Casimir inequalities for the spin-(1, ½, 1) Heisenberg three-leg ladder

Each cell n ∈ ℤ has spins aₙ, bₙ and cₙ of lengths 1, ½ and 1 (ħ = 1), and

H = Σₙ [aₙ·aₙ₊₁ + bₙ·bₙ₊₁ + cₙ·cₙ₊₁ + 2 (aₙ·bₙ + bₙ·cₙ)].

Bound the ground-state energy per cell, e, in exact rationals by adding angular momenta.

Bounds and percentage ranges are rounded outwards (lower ends down, upper ends up). The gap and percentages come from the printed bounds.

Averaged over n, let x = ⟨aₙ·aₙ₊₁ + cₙ·cₙ₊₁⟩/2, y = ⟨bₙ·bₙ₊₁⟩ and z = ⟨aₙ·bₙ + bₙ·cₙ⟩/2, so that e = 2x + y + 4z. A block here is two groups of spins, with one coupling inside each and one between them. The pairs in a group of total length A add up to [A(A + 1) − Σs(s + 1)]/2, and groups of lengths A ≥ B have a scalar product in [−B(A + 1), AB]. A block's lowest level, averaged over its images under the lattice's symmetries, is a linear inequality on the means, and a linear program combines these.

Single bonds give x ≥ −2, y ≥ −3/4 and z ≥ −1, so e ≥ −4 − 3/4 − 4 = −35/4 = −8.75.

Blocks of three spins:
- a₂·(a₁ + a₃) ≥ −1×(2 + 1), so x ≥ −3/2 (the last optimum had −2).
- b₁·(c₁ + b₂) ≥ −½×(3/2 + 1), so y + z ≥ −5/4 (was −7/4).
- b₁·(a₁ + c₁) ≥ −½×(2 + 1), so z ≥ −3/4 (was −1).
Then e = 2x + (y + z) + 3z ≥ −3 − 5/4 − 9/4 = −13/2 = −6.5. An optimal point is x = −3/2, y = −1/2, z = −3/4.

Blocks of four spins:
- a₂·(a₁ + b₂ + a₃) ≥ −1×(5/2 + 1), so 2x + z ≥ −7/2 (was −15/4).
- b₁·(a₁ + c₁ + b₂) ≥ −½×(5/2 + 1), so y + 2z ≥ −7/4 (was −2).
Then e = (2x + z) + (y + 2z) + z ≥ −7/2 − 7/4 − 3/4 = −6. An optimal point is x = −11/8, y = −1/4, z = −3/4. Such blocks of five or six gain nothing in x, y and z alone.

All two-group blocks of up to six among seven consecutive spins (ordered a₁, b₁, c₁, a₂, …), with 10 unknowns, stay at −6.

From above, take products of blocks in which two groups at full length are coupled to their least total spin. The projection theorem gives the moments, and a bond between blocks has their product. Periods of 1, 2 and 3 cells were searched.
- Single spins, repeated every two cells: point a₁, c₁, b₂ up and b₁, a₂, c₂ down. Then x = −1, y = −1/4 and z = −1/2, so e ≤ −17/4 = −4.25.
- Pairs: nothing lower was found.
- Up to five spins, repeated every two cells: couple a₁ + c₁ (spin 2) with b₁ to total spin 3/2, pointing up, so that, for example, ⟨a₁·b₁⟩ = −3/4, ⟨aᶻ₁⟩ = 9/10 and ⟨bᶻ₁⟩ = −3/10; likewise a₂ + c₂ with b₂, pointing down. Then x = −81/100, y = −9/100 and z = −3/4, so e ≤ −471/100 = −4.71.

Numerically, locally translation-invariant density matrices on 8 spins certify e ≥ −5.730 (1 s for the best cluster tried), and a matrix-product state of bond dimension 32 certifies e ≤ −5.473 (2 s). The gap between the rational bounds −6 and −471/100 is 1.29, about 24% of |e| ≈ 5.473. By the numerical bounds, the rational lower bound's own error is 20 to 41% of that gap.

The matrix-product state has x = −1.229, y = −0.223 and z = −0.698 (uncertified). Its excess over −6, which includes its own error, is the sum of each inequality's slack times its multiplier:

inequality | slack | multiplier | product
2x + z ≥ −7/2 | 0.344 | 1 | 0.344
y + 2z ≥ −7/4 | 0.131 | 1 | 0.131
z ≥ −3/4 | 0.052 | 1 | 0.052

These products, from the rounded means, add up to 0.527.

With coupling J on the z bonds, e = 2x + y + 2Jz. Other blocks then matter too:
- b₂·(b₁ + b₃) ≥ −½×(1 + 1), so y ≥ −1/2.
- b₂·(b₁ + a₂ + c₂ + b₃) ≥ −½×(3 + 1), so y + z ≥ −1.
- b₂·(b₁ + a₂ + b₃) ≥ −½×(2 + 1), so 2y + z ≥ −3/2.

J | optimal x, y, z | e ≥
0 to 1 | −3/2, −1/2, −1/2 | −7/2 − J
1 to 4 | −11/8, −1/4, −3/4 | −3 − (3/2)J